Local-energy lower bounds in the triplet M = 0⁻ sector of charges −1, −1, +5/4 with masses 1, 1, 3 in a plane

Particles 1, 2 and 3 have charges −1, −1, +5/4 and masses 1, 1, 3, and move in a continuous plane, with 1/r potentials. The first two are identical, with spin ½. With ħ = 1,
H = p₁²/2 + p₂²/2 + p₃²/6 − 1.25/r₁ − 1.25/r₂ + 1/r₁₂,
where r₁ and r₂ are measured from particle 3 and p₃ = −p₁ − p₂.
The triplet M = 0⁻ sector has angular momentum 0, odd parity under reflection and antisymmetry in the positions of 1 and 2. It has no s orbitals, so its continuum starts at E∞ = −0.26041666…, the 2p energy of the pair (1, 3), whose reduced mass is 0.75. Bound the bottom E₁ of its spectrum from below without knowing any higher level, with gaps relative to the binding energy B = E∞ − E₁.

Bounds and the final range are rounded outwards (lower ends down, upper ends up). Gaps come from the printed numbers.

Barta's inequality. Every function of the sector is A times a function of r₁, r₂, r₁₂, with A = x₁y₂ − y₁x₂. Take φ = N exp(−S) with N = A, which needn't be normalizable. Writing ψ = φf gives ⟨H⟩ = ∫ |φ|² Σᵢ|∇ᵢf|²/(2mᵢ) + ⟨Hφ/φ⟩, so E₁ is at least the infimum of the local energy Hφ/φ = V + Σᵢ(ΔᵢS − |∇ᵢS|² + 2∇ᵢS·∇ᵢN/N)/(2mᵢ), as the kinetic energy annihilates N. The poles of the potential V cancel if S's slope in each distance is exactly that pair's reduced mass times its attraction, divided by ½ (in a plane) plus the order of N's zero where that pair meets, here 0.75 × 1.25/1.5 and −0.5 × 1/1.5. That gives S₀ = 0.625r₁ + 0.625r₂ − (1/3)r₁₂ and, with θᵢ the angle at particle i,
Hφ/φ = −91/144 + (5/24) cos θ₁ + (5/24) cos θ₂ − (25/192) cos θ₃.
This is least on a straight line, since a stationary triangle would need all three cosines' coefficients to share a strict sign. With particle 1, 2 or 3 in the middle it is −439/576, −439/576 or −49/576, so E₁ ≥ −439/576. Dropping the repulsion and p₃² gives −25/36, which is better. From above, 154 Hylleraas terms give E₁ ≤ −0.300186, which sets the scale B ≈ 0.03977.

Cubic corrections. Take S = S₀ + P/(ℓ² + r₁² + r₂²) with ℓ = 5, where the cubic P leaves those slopes unchanged wherever two particles meet. Hφ/φ is concave in P, so the best P solves a convex problem. Its terms were dropped one at a time, always the one least missed on a sample of triangles. The table admits them in the reverse order, and gives the best bound so far:
term added | E₁ ≥ | gap/B
r₁₂² | −439/576 | 12
(r₁ + r₂)(r₁r₂ − r₁₂²) | −0.605 | 7.7
(r₁³ + r₂³) | −0.496 | 4.9
r₁₂³ | −0.492 | 4.8
[r₁r₂(r₁ + r₂ − r₁₂) + r₁₂(r₁² + r₂²)/2] | −0.42 | 3.0
(r₁² + r₂²) | −0.3957 | 2.4
With all the terms, ℓ = 2 gives −0.426, ℓ = 10 gives −0.426 and ℓ = 30 gives −0.575.

Certificates. Clearing denominators turns Hφ/φ − E into a polynomial of degree 11, and its Bernstein coefficients are checked to be nonnegative on boxes of size and shape that cover all triangles, however large. With P's coefficients rounded, which can cost a little,
P = 1.2r₁₂² − 0.16(r₁ + r₂)(r₁r₂ − r₁₂²) proves E₁ ≥ −0.608;
P = 1.2r₁₂² − 0.21(r₁³ + r₂³) − 0.0063r₁₂³ − 0.088(r₁ + r₂)(r₁r₂ − r₁₂²) proves E₁ ≥ −0.499;
P = 1.17(r₁² + r₂²) + 0.774r₁₂² − 0.443(r₁³ + r₂³) − 0.177r₁₂³ − 0.301(r₁ + r₂)(r₁r₂ − r₁₂²) + 0.32[r₁r₂(r₁ + r₂ − r₁₂) + r₁₂(r₁² + r₂²)/2] proves E₁ ≥ −0.3968. On a few triangles, the local energy of S₀ compares as follows with that for the last P, whose three parts use the unrounded slopes:
r₁, r₂, r₁₂ | Hφ/φ for S₀ | S's three slopes | V | terms linear in S | quadratic term | Hφ/φ
2, 4, 4 | −0.430 | 0.625, 0.434, −0.0492 | −0.688 | 0.731 | −0.385 | −0.342
2, 10, 12 | −0.085 | 0.708, 0.203, −0.0307 | −0.667 | 0.739 | −0.286 | −0.214
4, 6, 8 | −0.274 | 0.543, 0.320, 0.0199 | −0.3958 | 0.2866 | −0.2635 | −0.3727
6, 8, 10 | −0.340 | 0.464, 0.268, 0.0451 | −0.265 | 0.160 | −0.216 | −0.321
8, 10, 2 | −0.762 | 0.491, 0.320, −0.210 | 0.219 | −0.112 | −0.361 | −0.254
12, 16, 20 | −0.340 | 0.452, 0.225, 0.0390 | −0.1323 | 0.0689 | −0.1891 | −0.2525

What holds the cubic bound down at ℓ = 5. The dual optimum (uncertified) is a distribution over the triangles where Hφ/φ is least, here with r₁ ≤ r₂. Each row merges nearby triangles and shows the heaviest:
weight | r₁, r₂, r₁₂
61% | 4.01, 4.01, 6.55
14% | infinitely large, as 1.00 : 1.00 : ≈ 0 (flat)
11% | 1.94, 1.94, ≈ 0 (flat)
9% | ≈ 0, 3.82, 3.82 (flat)
5% | infinitely large, as ≈ 0 : 1.00 : 1.00 (flat)
< 1% | all others

Higher degrees. Take S = S₀ + P/(ℓ² + r₁² + r₂²)ⁿ, with P of degree 2n + 1 and ℓ from a coarse scan:
n | coefficients | ℓ | E₁ ≥ | gap/B | seconds
1 | 6 | 5 | −0.3957 | 2.4 | 0.2
2 | 23 | 5 | −0.3157 | 0.39 | 1
3 | 55 | 5 | −0.30288 | 0.068 | 7
4 | 106 | 5 | −0.30064 | 0.011 | 20
So −0.30064 ≤ E₁ ≤ −0.300186. The binding energy lies between 0.039769 and 0.040224.